Lehmann's and Ritz's bounds from two functions for a particle on the 4-sphere

(a) A particle on the unit 4-sphere has H = −∇² + V with V = 2 cos θ − (1/4) cos²θ (ħ²/2m = 1), where θ is the angle from a pole. E₀ < E₁ < … are its levels among functions of θ alone. Enclose E₀ and E₁ with 2 × 2 matrices.
(b) As in (a), with V = 2 cos θ − (1/2) cos²θ.
(c) As in (a), with V = 2 cos θ − 2 cos²θ.

Bounds, including those on roots, are rounded outwards (lower ones down, upper ones up). Percentage gaps come from the rounded numbers as printed.

(a) Here ∇²ψ = ψ″ + 3ψ′ cot θ, with weight sin³θ. With c = cos θ ∈ [−1, 1], V = 2c − c²/4.

Without V, level n is n(n + 3). Since
  V + 9/4 = −c²/4 + 2c + 9/4 = (c + 1)(9/4 − c/4) ≥ 0
min–max gives E₂ ≥ 10 − 9/4 = 31/4.

Put K = H − 31/4, and take χ₁ = 1 and χ₂ = c. Then Kχ₁ = −c²/4 + 2c − 31/4 and Kχ₂ = −c³/4 + 2c² − 15c/4. Averaging over the normalized measure, ⟨cⁿ⁺²⟩/⟨cⁿ⟩ = (n + 1)/(n + 5) and odd moments vanish, so ⟨c²⟩ = 1/5, ⟨c⁴⟩ = 3/35 and ⟨c⁶⟩ = 1/21. Then
  A₁₁ = (χ₁, Kχ₁) = ⟨−c²/4 + 2c − 31/4⟩ = −1/20 − 31/4 = −39/5
  A₁₂ = (χ₁, Kχ₂) = ⟨−c³/4 + 2c² − 15c/4⟩ = 2/5
  A₂₂ = (χ₂, Kχ₂) = ⟨−c⁴/4 + 2c³ − 15c²/4⟩ = −3/140 − 3/4 = −27/35
  B₁₁ = (Kχ₁, Kχ₁) = ⟨c⁴/16 − c³ + 63c²/8 − 31c + 961/16⟩ = 3/560 + 63/40 + 961/16 = 863/14
  B₁₂ = (Kχ₁, Kχ₂) = ⟨c⁵/16 − c⁴ + 55c³/8 − 23c² + 465c/16⟩ = −3/35 − 23/5 = −164/35
  B₂₂ = (Kχ₂, Kχ₂) = ⟨c⁶/16 − c⁵ + 47c⁴/8 − 15c³ + 225c²/16⟩ = 1/336 + 141/280 + 45/16 = 697/210
and the overlaps are S = [[1, 0], [0, 1/5]]. A is negative definite, with determinant 41/7.

Write E = 31/4 − s. Ritz's det(A + sS) = 0 is 35s² − 408s + 1025 = 0, with roots of at least 7.9934 and 3.6637. Lehmann's det(B + sA) = 0 is 86100s² − 1024488s + 2684803 = 0, with roots of at most 8.002 and 3.8969. The latter is Ritz's method for 1/K on the vectors Kχ, and gives lower bounds on E₀ and E₁, since K has no third negative level.

So −0.2520 ≤ E₀ ≤ −0.2434 and 3.8531 ≤ E₁ ≤ 4.0863, gaps of 0.21% and 5.6% of the numerical spacing. The uncertified numerical values are −0.25000 and 3.94004.

(b) With c = cos θ ∈ [−1, 1], V = 2c − c²/2.

Without V, level n is n(n + 3). Since
  V + 5/2 = −c²/2 + 2c + 5/2 = (c + 1)(5/2 − c/2) ≥ 0
min–max gives E₂ ≥ 10 − 5/2 = 15/2.

Put K = H − 15/2, and take χ₁ = 1 and χ₂ = c. Then Kχ₁ = −c²/2 + 2c − 15/2 and Kχ₂ = −c³/2 + 2c² − 7c/2. Averaging over the normalized measure, ⟨cⁿ⁺²⟩/⟨cⁿ⟩ = (n + 1)/(n + 5) and odd moments vanish, so ⟨c²⟩ = 1/5, ⟨c⁴⟩ = 3/35 and ⟨c⁶⟩ = 1/21. Then
  A₁₁ = (χ₁, Kχ₁) = ⟨−c²/2 + 2c − 15/2⟩ = −1/10 − 15/2 = −38/5
  A₁₂ = (χ₁, Kχ₂) = ⟨−c³/2 + 2c² − 7c/2⟩ = 2/5
  A₂₂ = (χ₂, Kχ₂) = ⟨−c⁴/2 + 2c³ − 7c²/2⟩ = −3/70 − 7/10 = −26/35
  B₁₁ = (Kχ₁, Kχ₁) = ⟨c⁴/4 − 2c³ + 23c²/2 − 30c + 225/4⟩ = 3/140 + 23/10 + 225/4 = 410/7
  B₁₂ = (Kχ₁, Kχ₂) = ⟨c⁵/4 − 2c⁴ + 19c³/2 − 22c² + 105c/4⟩ = −6/35 − 22/5 = −32/7
  B₂₂ = (Kχ₂, Kχ₂) = ⟨c⁶/4 − 2c⁵ + 15c⁴/2 − 14c³ + 49c²/4⟩ = 1/84 + 9/14 + 49/20 = 326/105
and the overlaps are S = [[1, 0], [0, 1/5]]. A is negative definite, with determinant 192/35.

Write E = 15/2 − s. Ritz's det(A + sS) = 0 is 35s² − 396s + 960 = 0, with roots of at least 7.7959 and 3.5182. Lehmann's det(B + sA) = 0 is 5040s² − 58294s + 147875 = 0, with roots of at most 7.8091 and 3.7573.

So −0.3091 ≤ E₀ ≤ −0.2959 and 3.7427 ≤ E₁ ≤ 3.9818, gaps of 0.32% and 5.8% of the numerical spacing. The uncertified numerical values are −0.30585 and 3.83716.

(c) With c = cos θ ∈ [−1, 1], V = 2c − 2c².

Without V, level n is n(n + 3). Since
  V + 4 = −2c² + 2c + 4 = (c + 1)(4 − 2c) ≥ 0
min–max gives E₂ ≥ 10 − 4 = 6.

Put K = H − 6, and take χ₁ = 1 and χ₂ = c. Then Kχ₁ = −2c² + 2c − 6 and Kχ₂ = −2c³ + 2c² − 2c. Averaging over the normalized measure, ⟨cⁿ⁺²⟩/⟨cⁿ⟩ = (n + 1)/(n + 5) and odd moments vanish, so ⟨c²⟩ = 1/5, ⟨c⁴⟩ = 3/35 and ⟨c⁶⟩ = 1/21. Then
  A₁₁ = (χ₁, Kχ₁) = ⟨−2c² + 2c − 6⟩ = −2/5 − 6 = −32/5
  A₁₂ = (χ₁, Kχ₂) = ⟨−2c³ + 2c² − 2c⟩ = 2/5
  A₂₂ = (χ₂, Kχ₂) = ⟨−2c⁴ + 2c³ − 2c²⟩ = −6/35 − 2/5 = −4/7
  B₁₁ = (Kχ₁, Kχ₁) = ⟨4c⁴ − 8c³ + 28c² − 24c + 36⟩ = 12/35 + 28/5 + 36 = 1468/35
  B₁₂ = (Kχ₁, Kχ₂) = ⟨4c⁵ − 8c⁴ + 20c³ − 16c² + 12c⟩ = −24/35 − 16/5 = −136/35
  B₂₂ = (Kχ₂, Kχ₂) = ⟨4c⁶ − 8c⁵ + 12c⁴ − 8c³ + 4c²⟩ = 4/21 + 36/35 + 4/5 = 212/105
and the overlaps are S = [[1, 0], [0, 1/5]]. A is negative definite, with determinant 612/175.

Write E = 6 − s. Ritz's det(A + sS) = 0 is 35s² − 324s + 612 = 0, with roots of at least 6.613 and 2.644. Lehmann's det(B + sA) = 0 is 3213s² − 31036s + 63932 = 0, with roots of at most 6.682 and 2.979.

So −0.682 ≤ E₀ ≤ −0.613 and 3.021 ≤ E₁ ≤ 3.356, gaps of 1.8% and 8.7% of the numerical spacing. The uncertified numerical values are −0.6575 and 3.2141.